Sobolev-type inequalities for a Coulomb-plus-linear potential in three dimensions

(a) A particle in three dimensions has H = −∇² + V with V = 9r − 1/r (ħ²/2m = 1). E₀ is its lowest energy. Bound E₀ from below by integrals over the classically allowed region.
(b) As in (a), with V = 9r − 6/r.

Bounds are rounded outwards (lower ones down, upper ones up), and integrals are rounded up. Gaps and percentages come from the rounded numbers as printed.

(a) The ground state has no node, so work among radial states. Here ∇²ψ = ψ″ + 2ψ′/r, with weight r².

On the line, a well −v binds with energy at most κ², where κ^(2p − 1) = Cₚ∫vᵖ, C₁ = 1/2, C₂ = 3/16 and C₃ = 5/36 (Keller's sharp form of Sobolev's inequality). In the variable ln r, H ≥ μ says that the well r²(μ − V) binds with κ ≤ 1/2. V increases, so for μ = V(R) it is enough that Cₚ∫r^(2p − 1)(μ − V)ᵖ dr over (0, R) is at most (1/2)^(2p − 1).

With r = Rs, μ − V = a(1 − s) + b(1/s − 1), where a = 9R and b = 1/R. Let Iₚ = ∫r^(2p − 1)(μ − V)ᵖ over (0, R).

I₁ = R²(a/6 + b/2) = 3R³/2 + R/2. At R = 0.74, with each term rounded up, that is at most 0.6079 + 0.37 = 0.9779, within the allowed 1, so E₀ ≥ 9·0.74 − 1/0.74 = 9821/1850 > 5.30.

I₂ = R⁴(a²/60 + ab/15 + b²/12) = 27R⁶/20 + 3R⁴/5 + R²/12. At R = 0.8, with each term rounded up, that is at most 0.3539 + 0.2458 + 0.0534 = 0.6531, within the allowed 2/3, so E₀ ≥ 9·0.8 − 1/0.8 = 119/20 = 5.95.

I₃ = R⁶(a³/504 + 3a²b/280 + 3ab²/140 + b³/60) = 81R⁹/56 + 243R⁷/280 + 27R⁵/140 + R³/60. At R = 0.7, with each term rounded up, that is at most 0.0584 + 0.0715 + 0.0325 + 0.0058 = 0.1682, within the allowed 9/40, so E₀ ≥ 9·0.7 − 1/0.7 = 341/70 > 4.87.

Upper bound. The mean energy of any trial state is at least E₀. The state ψ = e^(−a²r²/2) has ⟨rⁿ⁺²⟩/⟨rⁿ⟩ = (n + 3)/(2a²) and ⟨r⟩ = 2/(√π·a), and kinetic energy 3a²/2. So ⟨H⟩ = 3a²/2 + 18/(√π·a) − 2a/√π, which has a minimum near a = 1.64, and a = 5/3 gives E₀ ≤ 25/6 + 54/(5√π) − 10/(3√π) < 8.38.

A more flexible state does better. Take ψ = (1 + 5r)φ with φ = e^(−10r/3), so that ψ′/φ = 5/3 − 50r/3. Averaging over the normalized φ², ⟨rⁿ⁺¹⟩/⟨rⁿ⟩ = 3(n + 3)/20, so ⟨1/r⟩ = 10/3, ⟨r⟩ = 9/20, ⟨r²⟩ = 27/100 and ⟨r³⟩ = 81/400. Then
  norm = ⟨25r² + 10r + 1⟩ = 27/4 + 9/2 + 1 = 49/4
  kinetic = ⟨2500r²/9 − 500r/9 + 25/9⟩ = 75 − 25 + 25/9 = 475/9
  potential = ⟨225r³ + 90r² − 16r − 10 − 1/r⟩ = 729/16 + 243/10 − 36/5 − 10 − 10/3 = 11839/240
and E₀ ≤ (475/9 + 11839/240)/(49/4) = 73517/8820 < 8.34.

So 5.95 ≤ E₀ ≤ 8.34, a gap of 59% of the kinetic energy (4.05). Numerically (uncertified) E₀ ≈ 8.281. On the same scale the lower bounds 5.30, 5.95 and 4.87 miss it by 74%, 58% and 84%, and the upper bounds 8.38 and 8.34 by 2.4% and 1.5%.

(b) With r = Rs, μ − V = a(1 − s) + b(1/s − 1), where a = 9R and b = 6/R.

I₁ = R²(a/6 + b/2) = 3R³/2 + 3R. At R = 0.3, with each term rounded up, that is at most 0.0405 + 0.9 = 0.9405, within the allowed 1, so E₀ ≥ 9·0.3 − 6/0.3 = −173/10 = −17.3.

I₂ = R⁴(a²/60 + ab/15 + b²/12) = 27R⁶/20 + 18R⁴/5 + 3R². At R = 0.42, with each term rounded up, that is at most 0.0075 + 0.1121 + 0.5292 = 0.6488, within the allowed 2/3, so E₀ ≥ 9·0.42 − 6/0.42 = −3677/350 > −10.51.

I₃ = R⁶(a³/504 + 3a²b/280 + 3ab²/140 + b³/60) = 81R⁹/56 + 729R⁷/140 + 243R⁵/35 + 18R³/5. At R = 0.35, with each term rounded up, that is at most 0.0002 + 0.0034 + 0.0365 + 0.1544 = 0.1945, within the allowed 9/40, so E₀ ≥ 9·0.35 − 6/0.35 = −1959/140 > −14.00.

Upper bound. The state ψ = e^(−ar) has ⟨rⁿ⁺¹⟩/⟨rⁿ⟩ = (n + 3)/(2a), and kinetic energy a². So ⟨H⟩ = a² + 27/(2a) − 6a, which has a minimum near a = 3.54, and a = 7/2 gives E₀ ≤ 49/4 + 27/7 − 21 = −137/28 < −4.89.

So −10.51 ≤ E₀ ≤ −4.89, a gap of 45% of the kinetic energy (12.4). Numerically (uncertified) E₀ ≈ −4.973. On the same scale the lower bounds −17.30, −10.51 and −14.00 miss it by 99%, 45% and 73%, and the upper by 0.67%.